Lehmann's bounds on two ¹A′ levels of BeLiH⁶⁺ (isosceles triangle with apex angle 120°, R = 1 bohr)

Two electrons move in the continuum around fixed nuclei: Be and Li are each a distance R from H, at an angle of 120°, where R = 1. In atomic units Ĥ = h₁ + h₂ + 1/r₁₂, with h = −∇²/2 − 4/r_Be − 1/r_H − 3/r_Li. Energies omit the nuclear repulsion, 3/1 + 4/1 + 12/1.732 ≈ 13.928. The point group is Cs, with Be at (0.76, 0, 0), H at (−0.14, −0.43, 0) and Li at (−0.97, 0.14, 0). In the sector ¹A′ (totally symmetric), the levels are E₀ ≤ E₁ ≤ …, with each multiplet counted once. Enclose the lowest few together.

Energy bounds are rounded outwards (lower ones and ρ down, upper ones up), and certified gaps are rounded up. The height above E₀ and its percentage come from the printed bounds.

The states of h below −2.32 are counted by the eigenvalues above 1 of its Birman–Schwinger kernel. Expanding that in 1518 Sturmians, with a bound on the rest, shows that eigenvalue number 16 is at most 0.972, so there are only 15: 11×a′ + 4×a″. Gaussian orbitals |i⟩ approximate those, and 5×a′ + 2×a″ more allow for correlation. Bounds on their residuals prove h ≥ Σ eᵢ|i⟩⟨i| − 2.32(1 − P), where P projects on all 22. These are the main ones used below, with their radius about the centre of charge, their mean inverse distance from each kind of centre (which shows where they sit) and their e:

orbital | √⟨r²⟩ | ⟨1/r_Be⟩ | ⟨1/r_H⟩ | ⟨1/r_Li⟩ | e
1a′ | 0.845 | 3.96 | 1.05 | 0.59 | −10.782
2a′ | 1.03 | 0.68 | 1.16 | 2.84 | −7.951
3a′ | 0.984 | 1.16 | 1.74 | 1.22 | −5.363
4a′ | 1.2 | 1.05 | 0.89 | 0.81 | −4.578
5a′ | 1.7 | 1.07 | 0.66 | 0.48 | −3.867
6a′ | 1.5 | 0.80 | 0.84 | 0.84 | −3.538

Without repulsion a configuration has its bare energy, the sum of its e. A state with an electron outside P is only known to lie above −10.782 − 2.32 = −13.102, a ceiling on every bound from these orbitals. Bazley's projection restores part of the repulsion: by Cauchy–Schwarz, 1/r₁₂ is at least the operator that is (Q r₁₂ Q)⁻¹ on a set Q of configurations and 0 elsewhere, so that replacement lowers every level.

Alone in Q, a configuration is lifted by 1/⟨r₁₂⟩, which is less than its true ⟨1/r₁₂⟩, while the others stay at their bare energies. The lowest few are:

sector | configuration | bare | ⟨r₁₂⟩ | bare + 1/⟨r₁₂⟩ | ⟨1/r₁₂⟩
¹A′ | (1a′)² | −10.782 − 10.782 = −21.564 | 0.5574 | −19.77 | 2.47
¹A′ | 1a′ 2a′ | −10.782 − 7.951 = −18.733 | 1.644 | −18.12 | 0.701
¹A′ | 1a′ 3a′ | −10.782 − 5.363 = −16.145 | 1.201 | −15.31 | 1.17
¹A′ | (2a′)² | −7.951 − 7.951 = −15.902 | 0.7771 | −14.62 | 1.78
¹A′ | 1a′ 4a′ | −10.782 − 4.578 = −15.360 | 1.220 | −14.54 | 1.09
¹A′ | 1a′ 5a′ | −10.782 − 3.867 = −14.649 | 1.365 | −13.92 | 1.02
¹A′ | 1a′ 6a′ | −10.782 − 3.538 = −14.320 | 1.665 | −13.72 | 0.816

That projection supplies a ρ ≤ Eₙ. Take the lowest n Ritz functions ψ of K correlated Gaussians, with upper bounds λ and residuals r = (Ĥ − λ)ψ. If their matrix of (Ĥ − x)(Ĥ − ρ) has k negative eigenvalues, then at least k levels lie between x and ρ, so Eₙ₋ₖ > x. That is Lehmann's bound. Even with half its kinetic energy, h is certified to stay above −22. So with T the electrons' kinetic energy and any s > 0, Ĥ + c ≥ (T + s)/2 for c = 44 + s/2. Dividing the product by Ĥ + c gives a weighted bound, in which (ρ + c)μ takes the place of ‖r‖² when x is near λ, for a certified μ ≥ 2⟨r|(T + s)⁻¹|r⟩. For comparison, "one by one" estimates the gap from applying that to single functions from the top down, each taking as its ρ the better of the result for the level above and Bazley's bound on it.

¹A′ has 16·17/2 (a′⊗a′) + 6·7/2 (a″⊗a″) = 157 configurations. With Q made from the lowest orbitals:

orbitals | size of Q | E₀ ≥ | E₁ ≥ | E₂ ≥
1 | 1 | −19.771 | −18.733 | −16.145
2 | 3 | −19.758 | −18.108 | −16.145
3 | 6 | −19.730 | −18.085 | −15.360
4 | 7 | −19.728 | −18.085 | −15.360
6 | 16 | −19.688 | −18.076 | −15.240
9 | 31 | −19.680 | −18.071 | −15.229
15 | 76 | −19.668 | −18.069 | −15.195
18 | 106 | −19.583 | −18.063 | −15.182
22 | 157 | −19.490 | −18.054 | −15.114

Take n = 2, ρ = −15.114, s = 10 and c = 49. In brackets is each Ritz value's gap to its weighted lower bound, with both rounded outwards:

K | λ₀ | λ₁ | seconds
8 | −19.111 (2.204) | −17.845 (3.295) | 0.3
16 | −19.241 (0.400) | −17.961 (1.062) | 0.5
32 | −19.257 (0.110) | −18.005 (0.167) | 1.1
64 | −19.262 (0.015) | −18.011 (0.028) | 2.5
128 | −19.2634 (0.0014) | −18.0123 (0.0028) | 8.0
256 | −19.26346 (0.00016) | −18.01242 (0.00032) | 26

At K = 256, the certified gaps compare with the estimates from the matrix's diagonal alone:

level | ‖r‖²/(ρ − λ) | unweighted gap | μ(ρ + c)/(ρ − λ) | weighted gap | one by one
E₀ | 1.69/4.14946 ≈ 0.41 | 0.41 | 1.84×10⁻⁵·33.886/4.14946 ≈ 0.00015 | 0.00016 | 0.00046
E₁ | 1.55/2.89842 ≈ 0.53 | 0.54 | 2.65×10⁻⁵·33.886/2.89842 ≈ 0.00031 | 0.00032 | 0.00031

level | leading configurations (uncertified) | best enclosure | height above E₀
E₀ | (1a′)² 95% | [−19.26362, −19.26346] | —
E₁ | 1a′ 2a′ 96% | [−18.01274, −18.01242] | [1.25072, 1.25120] (±0.019%)